Raising a lower bound a few Pauli strings at a time: 3 electrons in 3 orbitals of the radical [CH]=C=C with its C1–H4 bond stretched to 1.25 Å

The radical C₃H₃ (SMILES [CH]=C=C, with its heavy atoms numbered from the left), with its C1–H4 bond stretched from 1.05 to 1.25 Å. We keep 3 electrons in 3 localized ROHF/cc-pVDZ orbitals of the doublet, and freeze the other 18. Filled in the mean field: 1 = σ(C1–H4). Half filled: 2 = p(C1) − p(C3). Empty: 3 = σ*(C1–H4).

Let a_p and b_p remove an up and a down electron from orbital p, and E_pq = a_p†a_q + b_p†b_q. Then H = Σ h_pq E_pq + ½ Σ (pq|rs) (E_pq E_rs − δ_qr E_ps) is defined by these rounded integrals, with h_pq = h_qp and (pq|rs) = (qp|rs) = (rs|pq). Any others are set to zero. That can drop small repulsion integrals, apart from their mean field, which we add to h. With that and the rounding, this H is only a model of the active space. Energies are in millihartree.
h11 = −1535, h22 = −770, h33 = −832, h13 = −63
(11|11) = 648, (11|22) = 218, (11|33) = 617, (22|22) = 440, (22|33) = 210, (33|33) = 645
(12|12) = 9, (13|13) = 158, (23|23) = 5
(11|13) = 26, (22|13) = 39, (33|13) = −16
(12|23) = 6

Number the spin orbitals so that c_p = a_p and c_(p+3) = b_p. The Jordan–Wigner transformation gives each a qubit, with c_j = Z_1⋯Z_(j−1)(X_j + iY_j)/2, so that its occupation is (1 − Z_j)/2. Then H is this sum:
−1744.75 + 229.75 Z1 + 64.5 Z2 − 118 Z3 + 229.75 Z4 + 64.5 Z5 − 118 Z6 + 52.25 Z1Z2 + 114.75 Z1Z3 + 162 Z1Z4 + 54.5 Z1Z5 + 154.25 Z1Z6 − 8.25 Y1Y3 − 8.25 X1X3 + 51.25 Z2Z3 + 54.5 Z2Z4 + 110 Z2Z5 + 52.5 Z2Z6 + 154.25 Z3Z4 + 52.5 Z3Z5 + 161.25 Z3Z6 + 52.25 Z4Z5 + 114.75 Z4Z6 − 8.25 Y4Y6 − 8.25 X4X6 + 51.25 Z5Z6 − 11 Y1Z2Y3 − 11 X1Z2X3 − 11 Y4Z5Y6 − 11 X4Z5X6 − 6.5 Z1Y4Z5Y6 − 6.5 Z1X4Z5X6 + 2.25 Y1Y2Y4Y5 + 2.25 Y1Y2X4X5 + 1.5 Y1Y2Y5Y6 + 1.5 Y1Y2X5X6 − 6.5 Y1Z2Y3Z4 − 9.75 Y1Z2Y3Z5 + 4 Y1Z2Y3Z6 + 2.25 X1X2Y4Y5 + 2.25 X1X2X4X5 + 1.5 X1X2Y5Y6 + 1.5 X1X2X5X6 − 6.5 X1Z2X3Z4 − 9.75 X1Z2X3Z5 + 4 X1Z2X3Z6 − 9.75 Z2Y4Z5Y6 − 9.75 Z2X4Z5X6 + 1.5 Y2Y3Y4Y5 + 1.5 Y2Y3X4X5 + 1.25 Y2Y3Y5Y6 + 1.25 Y2Y3X5X6 + 1.5 X2X3Y4Y5 + 1.5 X2X3X4X5 + 1.25 X2X3Y5Y6 + 1.25 X2X3X5X6 + 4 Z3Y4Z5Y6 + 4 Z3X4Z5X6 + 39.5 Y1Z2Y3Y4Z5Y6 + 39.5 Y1Z2Y3X4Z5X6 + 39.5 X1Z2X3Y4Z5Y6 + 39.5 X1Z2X3X4Z5X6

E₀ is the lowest energy of this finite-basis H for N↑ = 2 up and N↓ = 1 down electrons. ⟨H⟩ is linear in the moments, the expectation values of Pauli strings. As H is real, we can take the state to be real. Then strings with an odd number of Y's have moment zero, and so do those that change N↑ by an odd number. Minimizing ⟨H⟩ over all values of the moments that meet a chosen set of necessary conditions is a semidefinite program, and gives a lower bound (the moment or sum-of-squares hierarchy, or bootstrap).

The conditions that we impose are:
- Box bounds: every moment is within ±1.
- The square O†O has ⟨O†O⟩ ≥ 0 for every real combination O of the operators in a chosen basis, so that their moment matrix ⟨A†B⟩ is positive semidefinite. The basis can hold 1 and any string that is quadratic in the fermions: a single Z, or X or Y on each of two qubits with Z's between them, times i if it has one Y. The matrix has two blocks: mixed, for those that change N↑ by one, and same-spin, for the others. A moment enters the program when it first appears in H or in a condition, so a larger basis can bring new unknowns. So we test a candidate on the known part of its matrix, leaving out the operators whose products with it are new moments.
- Sum rules: ⟨(2N↑ − 4)P⟩ = ⟨(2N↓ − 2)P⟩ = 0 for every operator P that the basis can hold, where 2N↑ = 3 − Z1 − Z2 − Z3 and 2N↓ = 3 − Z4 − Z5 − Z6.

This H is small enough to diagonalize, so we do that first. To make a trial state, we take the main kets of the exact lowest state, and optimize and round their amplitudes. This trial state, which we don't normalize, gives an upper bound. Its kets give the qubits in order, with Z = 1 on 0 and Z = −1 on 1.
ψ = 100|110100⟩ + 11|011001⟩ − |101010⟩ − |110001⟩
Its energy is U ≈ −2782.865, and its correlation energy, counted from its first ket, is 17.9. By the gap we mean U minus the lower bound, and by a gain or loss a rise or fall of the lower bound. We also use E₀ to judge our progress and decide when to stop.

We start with these operators in the basis:
Block same-spin: 1, Z1, iY1X2, Y1Y2, iY1Z2X3, Y1Z2Y3, X1X2, iX1Y2, X1Z2X3, iX1Z2Y3, Z2, iY2X3, Y2Y3, X2X3, iX2Y3, Z3
The bound is then −3059.5.

At each step we look for single operators or small groups that would rule out the current minimizer, and shortlist them, mainly by cheap estimates that use ψ. We try each candidate by solving again, and keep the one that raises the bound most per operator. Those that we show or work through are picked afterwards: the winner, and a sample that favours large gains and violations. Choices are made before rounding, and ties or very near ties are broken arbitrarily. Gains, losses and computed bounds follow from the rounded gaps, so a very small gain or loss shows as zero. Moments, matrix entries, weights and other diagnostics are each rounded from unrounded values, so they can disagree in the last digits, or show as zero when small. Numbers are computed in floating point unless they are called proved. Proved bounds are rounded outwards, and the windows between them come from the printed numbers, as do percentages. By the minimizer we mean the optimal moments, taken near their analytic centre if they aren't unique.

The dual solution is a certificate: it writes ⟨H⟩ as the bound plus nonnegative terms, such as weighted squares. A term's slack is its value in ψ, so the slacks add up to the gap and show where the bound, or ψ, falls short. In a tight certificate, an operator's square can therefore have a large weight only if the operator nearly annihilates ψ. A certificate's split into squares isn't unique, so squares that we quote in different places can come from different splits. In tables, O combines the new operators, and perhaps some already in the basis, so that its square has a negative average at the minimizer.

Step 1. The gap is 276.6. We try 22 candidates, and show 7.
The off-diagonal moments that lower the minimizer's energy most, relative to ψ, are ⟨Y1Z2Y3Y4Z5Y6⟩ = −1 (−0.22 in ψ; coefficient 39.5 in ⟨H⟩, counting every term with this moment), ⟨Y1Z2Y3X4Z5X6⟩ = −1 (−0.22 in ψ; coefficient 39.5 in ⟨H⟩) and ⟨X1Z2X3Y4Z5Y6⟩ = −1 (−0.22 in ψ; coefficient 39.5 in ⟨H⟩).
add | O | ⟨O†O⟩ | in ψ | gain
Z4 | Z1 + Z4 + 1 | −3.0 | 1.1 | 30.0
Y4Z5Y6 | Z2 − Y4Z5Y6 + 1 | −3.0 | 1.0 | 101.6
Y5Y6, X5X6 | Y1Y2 + X1X2 + Y5Y6 + X5X6 | −8.0 | 0.08 | 11.0
X5X6 | Y1Y2 + X1X2 + X5X6 | −3.0 | 1.0 | 5.5
Z6 | Z1 − Z6 + 1 | −3.0 | 1.1 | 39.5
iY1Z2Z3X4, Y1Z2Z3Z4Z5Y6, X3X4 | Y1Z2Z3Z4Z5Y6 + 0.7 iY1Z2Z3X4 − 0.7 X3X4 | −0.87 | 1.7 | 18.4
Y3Z4Z5Y6, X3Z4Z5X6, iX3Z4Z5Y6 | Y3Z4Z5Y6 − X3Z4Z5X6 − iX3Z4Z5Y6 | −3.0 | 1.1 | 18.0
We keep Y4Z5Y6. The new certificate has Y4Z5Y6 in the square of iY1Z2X3 − iX1Z2Y3 − 0.99 Y1Z2Y3 − 0.54 Y4Z5Y6 + …, with weight 37, and its cross terms with Y4Z5Y6 supply all of the coefficient 39.5 of ⟨Y1Z2Y3Y4Z5Y6⟩ in ⟨H⟩.

Step 2. The gap is 175.0. We try 22 candidates.
Terms with most slack, taking at most one from each block: 40(1 + ⟨Y1Z2Y3X4Z5X6⟩) has 31; 40(1 + ⟨X1Z2X3X4Z5X6⟩) has 31.
Off the diagonal, the energy is lowered most by ⟨Y1Z2Y3X4Z5X6⟩ = −1 (−0.22 in ψ; coefficient 39.5 in ⟨H⟩), ⟨X1Z2X3X4Z5X6⟩ = −1 (−0.22 in ψ; coefficient 39.5 in ⟨H⟩) and ⟨Y4Z5Y6⟩ = 1 (−0.02 in ψ; coefficient −11 in ⟨H⟩).
As a check, we then solve for each operator not yet in block same-spin, with these gains: Z4 → 36.6; iY4X5 → 0.0; Y4Y5 → 7.4; iY4Z5X6 → 12.1; X4X5 → 7.4; iX4Y5 → 0.0; X4Z5X6 → 67.9; iX4Z5Y6 → 9.9; Z5 → 7.6; iY5X6 → 0.0; Y5Y6 → 5.5; X5X6 → 5.5; iX5Y6 → 0.0; Z6 → 46.8.
The best of these is also the best of our candidates. We keep X4Z5X6. The new certificate has X4Z5X6 in the square of X4Z5X6 + 0.89 Y1Z2Y3 + 0.89 X1Z2X3 − 0.75 iY1Z2X3 + …, with weight 22, and its cross terms with X4Z5X6 supply all of the coefficient 39.5 of ⟨X1Z2X3X4Z5X6⟩ in ⟨H⟩.

Step 3. The gap is 107.1. We try 22 candidates, and show 8.
Terms with most slack: 7.7(1 + ⟨Z3Z6⟩) has 15; the square of Y1Z2Y3 + X1Z2X3 − 0.84 iY1Z2X3 + 0.84 iX1Z2Y3 + … with weight 47 has 11.
Off the diagonal, the energy is lowered most by ⟨Y1Z2Y3Z5⟩ = 1 (0.00 in ψ; coefficient −9.75 in ⟨H⟩), ⟨X1Z2X3Z5⟩ = 1 (0.00 in ψ; coefficient −9.75 in ⟨H⟩) and ⟨Z2Y4Z5Y6⟩ = 1 (0.02 in ψ; coefficient −9.75 in ⟨H⟩).
The minimizer has ⟨Z3Z6⟩ = −1 (1.00 in ψ), ⟨Z3⟩ = 0.90 and ⟨Z6⟩ = 1. For O = iY3Z4Z5X6 + X3Z4Z5X6 + iX3Z4Z5Y6,
⟨O†O⟩ = 3 − 2⟨Z3⟩ + 2⟨Z3Z6⟩ − 2⟨Z6⟩ = 3.00 − 1.80 − 2.00 − 2.00 = −2.80, against 1.1 in ψ.
Adding iY3Z4Z5X6, X3Z4Z5X6 and iX3Z4Z5Y6 would constrain ⟨Z3Z6⟩ and ⟨Z6⟩, whose box-bound terms have slack 15 + 3 = 18. They gain 17.1.
Other candidates:
add | O | ⟨O†O⟩ | in ψ | gain
Z4 | Z1 + Z4 + 1 | −2.8 | 1.1 | 34.3
Y4Y5 | Y1Y2 + X1X2 + Y4Y5 | −2.8 | 1.0 | 7.4
X5X6 | Y1Y2 + X1X2 + X5X6 | −2.8 | 1.0 | 5.5
Z6 | Z1 − Z6 + 1 | −2.8 | 1.1 | 45.3
iY3X4, Y3Y4, X3X4 | iY3X4 + Y3Y4 + X3X4 | −2.8 | 1.1 | 26.9
iY3Z4Z5X6, Y3Z4Z5Y6, iX3Z4Z5Y6 | iY3Z4Z5X6 − Y3Z4Z5Y6 + iX3Z4Z5Y6 | −2.8 | 1.1 | 17.1
Y3Z4Z5Y6, X3Z4Z5X6, iX3Z4Z5Y6 | Y3Z4Z5Y6 − X3Z4Z5X6 − iX3Z4Z5Y6 | −2.8 | 1.1 | 17.1
We keep Z6. To see why Z6 and the constant go together, note that Z6|110100⟩ = |110100⟩. So this ket of ψ is annihilated by Z6 − 1. Its square averages to 0.048 in ψ, against 1.0 for Z6 alone. The new certificate has Z6 in the square of Z6 + 0.03 Y1Z2Y3 + 0.03 X1Z2X3 − 1.02 + …, with weight 169.

Step 4. The gap is 61.8. We try 22 candidates, and show 10.
Off the diagonal, the energy is lowered most by ⟨Y1Z2Y3Z5⟩ = 1 (0.00 in ψ; coefficient −9.75 in ⟨H⟩), ⟨X1Z2X3Z5⟩ = 1 (0.00 in ψ; coefficient −9.75 in ⟨H⟩) and ⟨Y1Z2Y3Y4Z5Y6⟩ = −0.42 (−0.22 in ψ; coefficient 39.5 in ⟨H⟩).
The minimizer has ⟨Y1Y2Y4Y5⟩ = −1 (0.00 in ψ; coefficient 2.25 in ⟨H⟩), ⟨X1X2Y4Y5⟩ = −1 (0.00 in ψ; coefficient 2.25 in ⟨H⟩) and ⟨Z1Z2⟩ = 0.91. For O = Y1Y2 + X1X2 + Y4Y5,
⟨O†O⟩ = 3 − 2⟨Z1Z2⟩ + 2⟨Y1Y2Y4Y5⟩ + 2⟨X1X2Y4Y5⟩ = 3.00 − 1.82 − 2.00 − 2.00 = −2.82, against 1.0 in ψ.
Adding Y4Y5 would bring in the new moments ⟨Y1Z2Y3Y4Y5⟩ and ⟨X1Z2X3Y4Y5⟩, and constrain ⟨Y1Y2Y4Y5⟩, ⟨X1X2Y4Y5⟩, ⟨Y2Y3Y4Y5⟩ and ⟨X2X3Y4Y5⟩, whose box-bound terms have slack 2 + 2 + 1 + 1 = 6. It gains 7.4.
Other candidates:
add | O | ⟨O†O⟩ | in ψ | gain
Z4 | Z1 + Z4 + 1 | −2.8 | 1.1 | 17.3
Y4Y5, X4X5, X5X6 | Y1Y2 + X1X2 + 0.7 X5X6 + 0.5 Y4Y5 + 0.5 X4X5 | −5.1 | 1.5 | 20.0
Y4Y5, Y5Y6, X5X6 | Y1Y2 + X1X2 + 0.9 Y5Y6 + 0.9 X5X6 + 0.6 Y4Y5 | −9.1 | 0.41 | 18.4
iY4Z5X6 | Y4Z5Y6 − 0.9 iY4Z5X6 + 0.4 Y1Z2Y3 | −0.17 | 0.040 | 17.0
iX4Z5Y6 | Y4Z5Y6 + 0.9 iX4Z5Y6 + 0.4 Y1Z2Y3 | −0.17 | 0.040 | 17.0
Z5 | Z1 − Z5 + 1 | −2.8 | 1.0 | 17.3
Y5Y6, X5X6 | Y1Y2 + X1X2 + Y5Y6 + X5X6 | −7.8 | 0.08 | 11.0
iY1Z2Z3X4, Y1Z2Z3Y4, iX1Z2Z3Y4 | iY1Z2Z3X4 + Y1Z2Z3Y4 + iX1Z2Z3Y4 | −2.8 | 1.1 | 10.9
Y1Z2Z3Y4, X1Z2Z3X4, iX1Z2Z3Y4 | Y1Z2Z3Y4 − X1Z2Z3X4 + iX1Z2Z3Y4 | −2.8 | 1.1 | 10.9
We keep Z4. Note that Z4|110100⟩ = −|110100⟩. So this ket of ψ is annihilated by Z4 + 1. Its square averages to 0.049 in ψ, against 1.0 for Z4 alone. The new certificate has Z4 in the square of Z4 + 0.44 Z1 + 0.41 Z3 + 1.13 + …, with weight 84.

Step 5. The gap is 44.5. We try 22 candidates.
Terms with most slack: the square of Y1Z2Y3 + X1Z2X3 − 0.9 iY1Z2X3 − 1.46 + … with weight 35 has 11; 2.3(1 + ⟨Y1Y2Y4Y5⟩) has 2.3; 2.3(1 + ⟨Y1Y2X4X5⟩) has 2.3.
Off the diagonal, the energy is lowered most by ⟨Y1Z2Y3Y4Z5Y6⟩ = −0.43 (−0.22 in ψ; coefficient 39.5 in ⟨H⟩), ⟨Y1Z2Y3X4Z5X6⟩ = −0.43 (−0.22 in ψ; coefficient 39.5 in ⟨H⟩) and ⟨X1Z2X3Y4Z5Y6⟩ = −0.43 (−0.22 in ψ; coefficient 39.5 in ⟨H⟩).
As a check, we then solve for each operator not yet in block same-spin, with these gains: iY4X5 → 0.0; Y4Y5 → 7.4; iY4Z5X6 → 17.0; X4X5 → 7.4; iX4Y5 → 0.0; iX4Z5Y6 → 17.0; Z5 → 0.0; iY5X6 → 0.0; Y5Y6 → 5.5; X5X6 → 5.5; iX5Y6 → 0.0.
The best of these is also the best of our candidates. We keep iY4Z5X6. Note that iY4Z5X6|110100⟩ = Y4Z5Y6|110100⟩. So this ket of ψ is annihilated by iY4Z5X6 − Y4Z5Y6. Its square averages to 0.048 in ψ, against 1.0 for iY4Z5X6 alone. The new certificate has iY4Z5X6 in the square of iY4Z5X6 − 0.92 Y4Z5Y6 − 0.12 Y1Z2Y3 − 0.12 X1Z2X3 + …, with weight 154.

Step 6. The gap is 27.48. We try 22 candidates, and show 8.
Terms with most slack: 2.3(1 + ⟨Y1Y2Y4Y5⟩) has 2.3; 2.3(1 + ⟨Y1Y2X4X5⟩) has 2.3.
Off the diagonal, the energy is lowered most by ⟨Y1Y2Y4Y5⟩ = −1 (0.00 in ψ; coefficient 2.25 in ⟨H⟩), ⟨Y1Y2X4X5⟩ = −1 (0.00 in ψ; coefficient 2.25 in ⟨H⟩) and ⟨X1X2Y4Y5⟩ = −1 (0.00 in ψ; coefficient 2.25 in ⟨H⟩).
The minimizer has ⟨Y1Y2X5X6⟩ = −1 (0.00 in ψ; coefficient 1.5 in ⟨H⟩), ⟨Y1Y2Y4Y5⟩ = −1 (0.00 in ψ; coefficient 2.25 in ⟨H⟩), ⟨Y1Y2X4X5⟩ = −1 (0.00 in ψ; coefficient 2.25 in ⟨H⟩), ⟨Z4Z5⟩ = −0.97 and ⟨X4X6⟩ = −0.02. For O = Y1Y2 + 0.7 X5X6 + 0.4 Y4Y5 + 0.4 X4X5,
⟨O†O⟩ = 1.81 + 1.4⟨Y1Y2X5X6⟩ + 0.8⟨Y1Y2Y4Y5⟩ + 0.8⟨Y1Y2X4X5⟩ + 0.56⟨X4X6⟩ − 0.32⟨Z4Z5⟩ = 1.81 − 1.40 − 0.80 − 0.80 − 0.01 + 0.31 = −0.89, against 2.1 in ψ.
Adding Y4Y5, X4X5 and X5X6 would bring in 6 new moments, and constrain ⟨Y1Y2Y4Y5⟩, ⟨Y1Y2X4X5⟩, ⟨X1X2Y4Y5⟩, ⟨X1X2X4X5⟩ and 8 more, whose box-bound terms have slack 2.3 + 2.3 + 2.3 + 2.3 + 11.4 = 20.6. They gain 20.17, and separately they gain 7.43, 7.43 and 5.47.
Other candidates:
add | O | ⟨O†O⟩ | in ψ | gain
Y4Y5 | Y1Y2 + X1X2 + Y4Y5 | −2.9 | 1.0 | 7.43
Y4Y5, X4X5, Y5Y6 | Y1Y2 + X1X2 + 0.7 Y5Y6 + 0.5 Y4Y5 + 0.5 X4X5 | −5.3 | 1.5 | 20.17
Y4Y5, Y5Y6, X5X6 | Y1Y2 + X1X2 + 0.9 Y5Y6 + 0.9 X5X6 + 0.6 Y4Y5 | −9.2 | 0.41 | 18.43
X4X5 | Y1Y2 + X1X2 + X4X5 | −2.9 | 1.0 | 7.43
Y5Y6, X5X6 | Y1Y2 + X1X2 + Y5Y6 + X5X6 | −7.9 | 0.08 | 11.00
iY1Z2Z3Z4X5, Y1Z2Z3Z4Y5, iX2Z3Y4 | iY1Z2Z3Z4X5 − 0.7 Y1Z2Z3Z4Y5 + 0.7 iX2Z3Y4 | −0.82 | 0.58 | 2.24
Y1Z2Z3Z4Y5, iY2Z3X4, X2Z3X4 | X2Z3X4 − 0.7 Y1Z2Z3Z4Y5 − 0.7 iY2Z3X4 | −0.82 | 0.58 | 2.24
We keep Y4Y5. The new certificate has Y4Y5 in the square of Y1Y2 + X1X2 + 0.98 iY1X2 + 0.06 Y4Y5 + …, with weight 18, and its cross terms with Y4Y5 supply all of the coefficient 2.25 of ⟨X1X2Y4Y5⟩ in ⟨H⟩.

Step 7. The gap is 20.05. We try 22 candidates, and show 9.
Terms with most slack: 2.3(1 + ⟨Y1Y2X4X5⟩) has 2.3; 2.3(1 + ⟨X1X2X4X5⟩) has 2.3.
(a) The minimizer has ⟨Y1Y2X4X5⟩ = −1 (0.00 in ψ; coefficient 2.25 in ⟨H⟩), ⟨X1X2X4X5⟩ = −1 (0.00 in ψ; coefficient 2.25 in ⟨H⟩) and ⟨Z1Z2⟩ = 0.97. For O = Y1Y2 + X1X2 + X4X5,
⟨O†O⟩ = 3 − 2⟨Z1Z2⟩ + 2⟨Y1Y2X4X5⟩ + 2⟨X1X2X4X5⟩ = 3.00 − 1.94 − 2.00 − 2.00 = −2.94, against 1.0 in ψ.
Adding X4X5 would bring in the new moments ⟨Y1Z2Y3X4X5⟩ and ⟨X1Z2X3X4X5⟩, and constrain ⟨Y1Y2X4X5⟩, ⟨X1X2X4X5⟩, ⟨Y2Y3X4X5⟩ and ⟨X2X3X4X5⟩, whose box-bound terms have slack 2.3 + 2.3 + 1.5 + 1.5 = 7.6. It gains 7.30.
(b) The minimizer has ⟨Y1Y2Y5Y6⟩ = −1 (0.00 in ψ; coefficient 1.5 in ⟨H⟩), ⟨Y1Y2X5X6⟩ = −1 (0.00 in ψ; coefficient 1.5 in ⟨H⟩), ⟨X4X6⟩ = −0.02 and ⟨Z5Z6⟩ = 0.97. For O = Y1Y2 + 0.8 Y5Y6 + 0.8 X5X6 + 0.5 X4X5,
⟨O†O⟩ = 2.53 + 1.6⟨Y1Y2Y5Y6⟩ + 1.6⟨Y1Y2X5X6⟩ + ⟨Y1Y2X4X5⟩ − 1.28⟨Z5Z6⟩ + 0.8⟨X4X6⟩ = 2.53 − 1.60 − 1.60 − 1.00 − 1.24 − 0.02 = −2.93, against 1.3 in ψ.
Adding X4X5, Y5Y6 and X5X6 would bring in 6 new moments, and constrain ⟨Y1Y2X4X5⟩, ⟨X1X2X4X5⟩, ⟨Y1Y2Y5Y6⟩, ⟨Y1Y2X5X6⟩ and 8 more, whose box-bound terms have slack 2.3 + 2.3 + 1.5 + 1.5 + 10.9 = 18.5. They gain 18.29, and separately they gain 7.30, 5.46 and 5.45.
Gains from other candidates: Y5Y6 → 5.46; Y5Y6 and X5X6 → 11.00; X5X6 → 5.45; Y1Z2Z3Y4, iX1Z2Z3Y4 and X2Z3Z4X5 → 1.71; Y1Z2Z3Y4, iY2Z3Z4X5 and X2Z3Z4X5 → 2.18; iY1Z2Z3Z4X5, Y2Z3Y4 and iX2Z3Y4 → 2.18; X1Z2Z3Z4X5, iX1Z2Z3Z4Y5 and Y2Z3Y4 → 2.20.
We keep X4X5.

Step 8. The gap is 12.75. We try 22 candidates, and show 8.
(a) The minimizer has ⟨Y1Y2Y5Y6⟩ = −1 (0.00 in ψ; coefficient 1.5 in ⟨H⟩), ⟨X1X2Y5Y6⟩ = −1 (0.00 in ψ; coefficient 1.5 in ⟨H⟩) and ⟨Z1Z2⟩ = 0.97. For O = Y1Y2 + X1X2 + Y5Y6,
⟨O†O⟩ = 3 − 2⟨Z1Z2⟩ + 2⟨Y1Y2Y5Y6⟩ + 2⟨X1X2Y5Y6⟩ = 3.00 − 1.94 − 2.00 − 2.00 = −2.94, against 1.0 in ψ.
Adding Y5Y6 would bring in the new moments ⟨Y1Z2Y3Y5Y6⟩ and ⟨X1Z2X3Y5Y6⟩, and constrain ⟨Y1Y2Y5Y6⟩, ⟨X1X2Y5Y6⟩, ⟨Y2Y3Y5Y6⟩ and ⟨X2X3Y5Y6⟩, whose box-bound terms have slack 1.5 + 1.5 + 1.3 + 1.3 = 5.6. It gains 5.44.
(b) The minimizer has ⟨Y1Y2X5X6⟩ = −1 (0.00 in ψ; coefficient 1.5 in ⟨H⟩), ⟨Z5Z6⟩ = 0.97 and ⟨X1X2X5X6⟩ = −1. For O = Y1Y2 + X1X2 + Y5Y6 + X5X6,
⟨O†O⟩ = 4 − 2⟨Z1Z2⟩ + 2⟨Y1Y2Y5Y6⟩ + 2⟨Y1Y2X5X6⟩ + 2⟨X1X2Y5Y6⟩ + 2⟨X1X2X5X6⟩ − 2⟨Z5Z6⟩ = 4.00 (diagonal) − 11.88 (cross terms) = −7.88, against 0.08 in ψ.
Adding Y5Y6 and X5X6 would bring in 4 new moments, and constrain ⟨Y1Y2Y5Y6⟩, ⟨Y1Y2X5X6⟩, ⟨X1X2Y5Y6⟩, ⟨X1X2X5X6⟩ and 4 more, whose box-bound terms have slack 1.5 + 1.5 + 1.5 + 1.5 + 5.0 = 11.0. They gain 10.99, and separately they gain 5.44 and 5.44.
Gains from other candidates: X5X6 → 5.44; Y1Z2Z3Z4Y5, iY2Z3Z4Z5X6 and X2Z3Z4Z5X6 → 1.42; iY1Z2Z3Z4Z5X6, X2Z3Z4X5 and iX2Z3Z4Y5 → 1.45; Y1Z2Z3Z4Z5Y6, X2Z3Z4X5 and iX2Z3Z4Y5 → 1.45; iY2Z3Z4Z5X6, X3Z4X5 and iX3Z4Y5 → 1.21; Y2Z3Z4Z5Y6, X3Z4X5 and iX3Z4Y5 → 1.21.
We keep Y5Y6 and X5X6. The new certificate has Y5Y6 in the square of Y1Y2 + X1X2 + 0.91 iY1X2 + 0.1 Y5Y6 + …, with weight 7.2, and its cross terms with Y5Y6 supply all of the coefficient 1.5 of ⟨X1X2Y5Y6⟩ in ⟨H⟩.

If a square averages to −v at the minimizer, forcing it up to zero should raise the bound by about kv²/2, where k is its stiffness. A new operator often gains more than that, since it allows other squares too. One extra solve gives the stiffness of every square: 1/k = gᵀ(∇²Φ)⁻¹g, where g is the gradient of that average with respect to the independent moments, and Φ = −μ Σ log det is the interior-point solver's barrier, summed over the blocks and scalar inequalities, at the central path's point with μ = gap/200. These estimates can be a poor guide, so we leave them out at steps where box bounds account for much of the gap, and out of a step's table, or its set of worked examples, if that has an estimate far above the gap.

Step 9. The gap is 1.756. We try 11 candidates, and show 2.
Terms with most slack: the square of iY4Z5X6 − 0.62 Y4Z5Y6 − 0.57 Z6 + 1.44 + … with weight 13 has 1.38.
The minimizer has ⟨Y1Y2Y4Y5⟩ = −0.043 (0.00 in ψ; coefficient 2.25 in ⟨H⟩), ⟨X1X2Y4Y5⟩ = −0.043 (0.00 in ψ; coefficient 2.25 in ⟨H⟩), ⟨Z5⟩ = 1.000 and ⟨Z1Z2⟩ = 0.97. For O = iY4X5 − Y4Y5 − 0.7 Y1Y2 − 0.7 X1X2,
⟨O†O⟩ = 2.98 − 2⟨Z5⟩ + 1.4⟨Y1Y2Y4Y5⟩ + 1.4⟨X1X2Y4Y5⟩ − 0.98⟨Z1Z2⟩ = 2.980 − 2.000 − 0.060 − 0.060 − 0.951 = −0.091, against 0.024 in ψ.
Adding iY4X5 would bring in 6 new moments, and give the enlarged matrix the lowest eigenvalue −0.034, whose eigenvector's square has stiffness 190, which suggests a gain of 0.11. It gains 0.175.
Gains from other candidates: iX4Y5 → 0.175.
We keep iY4X5. Note that iY4X5|110100⟩ = Y4Y5|110100⟩. So this ket of ψ is annihilated by iY4X5 − Y4Y5. Its square averages to less than 0.001 in ψ, against 1.0 for iY4X5 alone. The new certificate has iY4X5 in the square of iY4X5 − 0.99 Y4Y5 − 0.03 Y1Y2 − 0.03 X1X2 + …, with weight 60.

Step 10. The gap is 1.581. We try 4 candidates.
Off the diagonal, the energy is lowered most by ⟨Y1Z2Y3X4Z5X6⟩ = −0.241 (−0.217 in ψ; coefficient 39.5 in ⟨H⟩), ⟨X1Z2X3X4Z5X6⟩ = −0.241 (−0.217 in ψ; coefficient 39.5 in ⟨H⟩), ⟨Y1Z2Y3Y4Z5Y6⟩ = −0.241 (−0.217 in ψ; coefficient 39.5 in ⟨H⟩) and ⟨X1Z2X3Y4Z5Y6⟩ = −0.241 (−0.217 in ψ; coefficient 39.5 in ⟨H⟩).
Gains from some candidates: iX4Y5 → 0.014; iX4Z5Y6 → 0.004; iY5X6 and iX5Y6 → 0.001; iX5Y6 → 0.000.
A larger group can help where its members can't. So when progress is slow, we may also add many of a block's operators at once, and repeatedly drop those that the certificate needs least. Of the groups along the way that are small enough for one step (never over 14) and keep over 15% of the gain that the pruning starts with, we take the one that gains most per operator. Blocks that lack fewer than four operators are left out. A dash means that the operators added gain too little to be worth pruning, or that pruning left no such group.
block | missing operators | gain from all | group left by pruning | its gain | per operator
same-spin | 5 | 0.020 | – | – | –
mixed | 36 | 1.567 | Y1Z2Z3Y4, X1Z2Z3X4, iX1Z2Z3Y4, iY3Z4Z5X6, Y3Z4Z5Y6, iX3Y4 | 1.519 | 0.253
We keep Y1Z2Z3Y4, X1Z2Z3X4, iX1Z2Z3Y4, iY3Z4Z5X6, Y3Z4Z5Y6 and iX3Y4.

With 16 operators added, the bound is −2782.927 and the gap is 0.062. We stop here, because little is left to gain in this way.

Gains from completing one block: same-spin → 0.024; mixed → 0.048.
Putting every allowed operator into the basis would leave a gap of 0.014.

A cheaper search takes the candidate with the highest score per operator at each step, without trying the others. Let −v be the lowest eigenvalue that the candidate's block would have at the minimizer, and s the average in ψ of that eigenvector's square. From the same start, each score picks up to 16 operators, and stops sooner if it finds no candidate that fits. These are its picks, and the gap after each:
By the violation v: Z6 → 237.1; Z4 → 219.2; Y4Z5Y6 → 110.3; Y4Y5 → 102.9; X4X5 → 95.6; Y5Y6 → 90.2; X5X6 → 84.6; X4Z5X6 → 18.77; iY4Z5X6 → 1.756; iY4X5 → 1.581; iX4Y5 → 1.567; iX4Z5Y6 → 1.564; iY5X6 → 1.564; iX5Y6 → 1.561.
By the relative violation v/(v + s): Z5 → 270.5; Y4Z5Y6 → 167.4; X4Z5X6 → 103.4; Z4 → 44.5; iY4Z5X6 → 27.48; Y4Y5 → 20.05; X4X5 → 12.75; Y5Y6 → 7.31; X5X6 → 1.756; iY4X5 → 1.581; iX4Y5 → 1.567; iY5X6 → 1.567; iX5Y6 → 1.563; iX4Z5Y6 → 1.561.
By their product v²/(v + s): Y4Z5Y6 → 175.0; X4Z5X6 → 107.1; Z6 → 61.8; Z5 → 44.5; Y5Y6 and X5X6 → 33.5; Y4Y5 → 26.05; X4X5 → 18.77; iY4Z5X6 → 1.756; iY4X5 → 1.581; iX4Y5 → 1.567; iY5X6 → 1.567; iX5Y6 → 1.563; iX4Z5Y6 → 1.561.
The search above, which also added many operators at once and pruned them, left 0.062 after 16 operators.

The sum-of-squares certificate for the conditions that we chose, rounded to rational numbers and verified in exact arithmetic, proves E₀ ≥ −2782.927. These are some of its main squares:
weight | operator | slack
332 | X2X3 − iY2X3 − 0.94 iX2Y3 − 0.94 Y2Y3 + … | 0.0003
326 | X1X2 − iX1Y2 − 0.97 iY1X2 − 0.97 Y1Y2 + … | 0.0002
134 | iY3Z4Z5X6 − 0.96 Y3Z4Z5Y6 + 0.3 iX1Z2Z3Y4 + 0.16 Y1Z2Z3Y4 + … | 0.004
105 | iX1Z2Z3Y4 + 0.87 Y1Z2Z3Y4 + 0.23 Y3Z4Z5Y6 − 0.15 X1Z2Z3X4 + … | 0.006
67 | X1Z2X3 − 0.97 iY1Z2X3 + 0.36 Y4Z5Y6 − 0.32 Z4 + … | 0.004
47 | iY4X5 − 0.99 Y4Y5 − 0.08 Y1Y2 − 0.04 iX1Y2 + … | 0.012
Note that X2X3|110100⟩ = iY2X3|110100⟩. So this ket of ψ is annihilated by X2X3 − iY2X3. Its square averages to less than 0.001 in ψ, against 1.0 for X2X3 alone.

With the trial state, we have proved −2782.927 ≤ E₀ ≤ −2782.864, a window of 0.063, or 0.35% of ψ's correlation energy. Our earlier diagonalization gave E₀ ≈ −2782.878, so the lower bound is off by 0.049 and the upper by 0.014.